Weighted Anderson clusters for the spin-½ Heisenberg two-leg ladder with four-spin exchange

Each cell n ∈ ℤ has spins aₙ and bₙ of length ½ (ħ = 1), and

H = Σₙ [aₙ·aₙ₊₁ + bₙ·bₙ₊₁ + aₙ·bₙ − 2 (aₙ·aₙ₊₁)(bₙ·bₙ₊₁)].

Bound the ground-state energy per cell, e, by sharing each coupling among its copies in a finite cluster, equally and then optimally.

Gaps come from the printed, rounded bounds.

If the translates of K add up to H, then e is at least K's lowest level. All bounds are verified and rounded outwards. On the consecutive sites a₁, b₁, a₂, b₂ (written a₁…b₂), equal shares give

K = a₁·a₂ + b₁·b₂ + (1/2) (a₁·b₁ + a₂·b₂) − 2 (a₁·a₂)(b₁·b₂).

For total spin 0, with a₁ + b₁ of length 0 or 1, the matrix is [[−9/8, −3√3/4], [−3√3/4, −13/8]]. The sectors of K begin at −(11 + 4√7)/8 ≈ −2.698 for total spin 0 (2 multiplets), −0.375 for 1 (3) and 0.625 for 2 (1). So e ≥ −2.698.

On a₁…a₃, equal shares give

K = (1/2) (a₁·a₂ + a₂·a₃ + a₁·b₁ + a₂·b₂) + b₁·b₂ − 2 (a₁·a₂)(b₁·b₂).

The sectors of K begin at −2.366 for total spin ½ (5 multiplets), −0.280 for 3/2 (4) and 0.625 for 5/2 (1). So e ≥ −2.366.

The lowest multiplet has ⟨a₁·a₂⟩ = −0.70 and ⟨a₂·a₃⟩ = −0.11; ⟨a₁·b₁⟩ = −0.193 and ⟨a₂·b₂⟩ = −0.190. To first order, moving part of a positive coupling to a copy with a higher mean raises the level. Optimizing and rounding gives

K = −0.25 a₁·a₂ + 1.25 a₂·a₃ + b₁·b₂ + 0.25 a₁·b₁ + 0.75 a₂·b₂ − 2 (a₁·a₂)(b₁·b₂).

The sectors of K begin at −2.1002 for total spin ½, −0.777 for 3/2 and 0.625 for 5/2. So e ≥ −2.101. This cluster's −2.099 in the table below uses the shares before rounding.

Matrix-product states of bond dimension χ give e ≤ −1.300 (χ = 2), −1.687 (χ = 4), −1.6959 (χ = 8) and −1.6982 (χ = 16 to 48). For 13 of the 21 clusters tried, picked by their results, the table has the lower bound with equal shares, that level's total spin, and the bound with optimized shares. A gap is the distance to −1.6982 as a fraction of |e| ≈ 1.6982.

cluster | spins | states | equal shares | total spin | gap | optimized | gap | time
a₁…b₂ | 4 | 16 | −2.698 | 0 | 59% | −2.698 | 59% | 0.01 s
a₁…a₃ | 5 | 32 | −2.366 | ½ | 39% | −2.099 | 24% | 0.03 s
a₁…b₃ | 6 | 64 | −1.972 | 0 | 16% | −1.772 | 4.3% | 0.03 s
a₁…a₄ | 7 | 128 | −1.869 | ½ | 10% | −1.771 | 4.3% | 0.07 s
a₁…b₄ | 8 | 256 | −1.954 | 0 | 15% | −1.768 | 4.1% | 0.2 s
a₁…a₅ | 9 | 512 | −1.861 | ½ | 9.6% | −1.732 | 2.0% | 0.2 s
a₁…b₅ | 10 | 1024 | −1.857 | 0 | 9.4% | −1.710 | 0.69% | 0.4 s
a₁…a₆ | 11 | 2048 | −1.798 | ½ | 5.9% | −1.710 | 0.69% | 0.8 s
b₁…b₆ | 11 | 2048 | −1.798 | ½ | 5.9% | −1.710 | 0.69% | 0.8 s
a₁…b₆ | 12 | 4096 | −1.836 | 0 | 8.1% | −1.70821 | 0.59% | 6 s
a₁…a₇ | 13 | 8192 | −1.786 | ½ | 5.2% | −1.7046 | 0.38% | 4 s
a₁…b₇ | 14 | 16384 | −1.807 | 0 | 6.4% | −1.7013 | 0.18% | 12 s
b₁…a₈ | 14 | 16384 | −1.738 | 1 | 2.3% | −1.7033 | 0.30% | 12 s

So −1.7013 ≤ e ≤ −1.6982. The lower bound comes from the row a₁…b₇, by a separate certificate that is not printed. Optimized, a₁…a₅ already beats the −1.738 of 14 spins with equal shares. On b₁…b₆ optimizing gains 0.088. With the rest kept equal, reweighting aₙ·aₙ₊₁, bₙ·bₙ₊₁ and aₙ·bₙ alone recovers 99% of the unrounded gain; (aₙ·aₙ₊₁)(bₙ·bₙ₊₁) alone, 40% (separate gains need not add up).

On a₁…b₇, the rounded shares below, listed from left to right, prove e ≥ −1.70531. This cluster's −1.7013 in the table above uses the shares before rounding. At the optimum, some state of the lowest level gives all copies of a term one mean. The means are uncertified.

term | copies' means at equal shares | new shares | common mean at the optimum | trial state
aₙ·aₙ₊₁ | −0.51, −0.27, −0.37, −0.37, −0.27, −0.51 | 0.06, 0.18, 0.26, 0.26, 0.18, 0.06 | −0.336 | −0.331
bₙ·bₙ₊₁ | −0.51, −0.27, −0.37, −0.37, −0.27, −0.51 | 0.06, 0.18, 0.26, 0.26, 0.18, 0.06 | −0.336 | −0.331
aₙ·bₙ | −0.46, −0.36, −0.47, −0.41, −0.47, −0.36, −0.46 | −0.06, 0.15, 0.24, 0.34, 0.24, 0.15, −0.06 | −0.465 | −0.472
(aₙ·aₙ₊₁)(bₙ·bₙ₊₁) | 0.41, 0.22, 0.30, 0.30, 0.22, 0.41 | −0.14, −0.36, −0.5, −0.5, −0.36, −0.14 | 0.282 | 0.283

Periodic rings have the uncertified energies per cell −1.7080 for 6 cells (below [−1.7013, −1.6982]), −1.6957 for 7 (above) and −1.7000 for 8 (inside).

With coupling J on (aₙ·aₙ₊₁)(bₙ·bₙ₊₁), the cluster a₁…a₃ has these rounded best shares. The upper bounds use χ ≤ 16.

J | equal-share bound | shares of aₙ·aₙ₊₁ | aₙ·bₙ | e ≥ | e ≤
−0.5 | −1.603 | 0.25, 0.75 | 0.25, 0.75 | −1.562 | −1.285
−1 | −1.847 | 0, 1 | 0.25, 0.75 | −1.746 | −1.419
−3 | −2.904 | −0.75, 1.75 | 0, 1 | −2.469 | −1.983
−4 | −3.451 | −1, 2 | 0, 1 | −2.829 | −2.272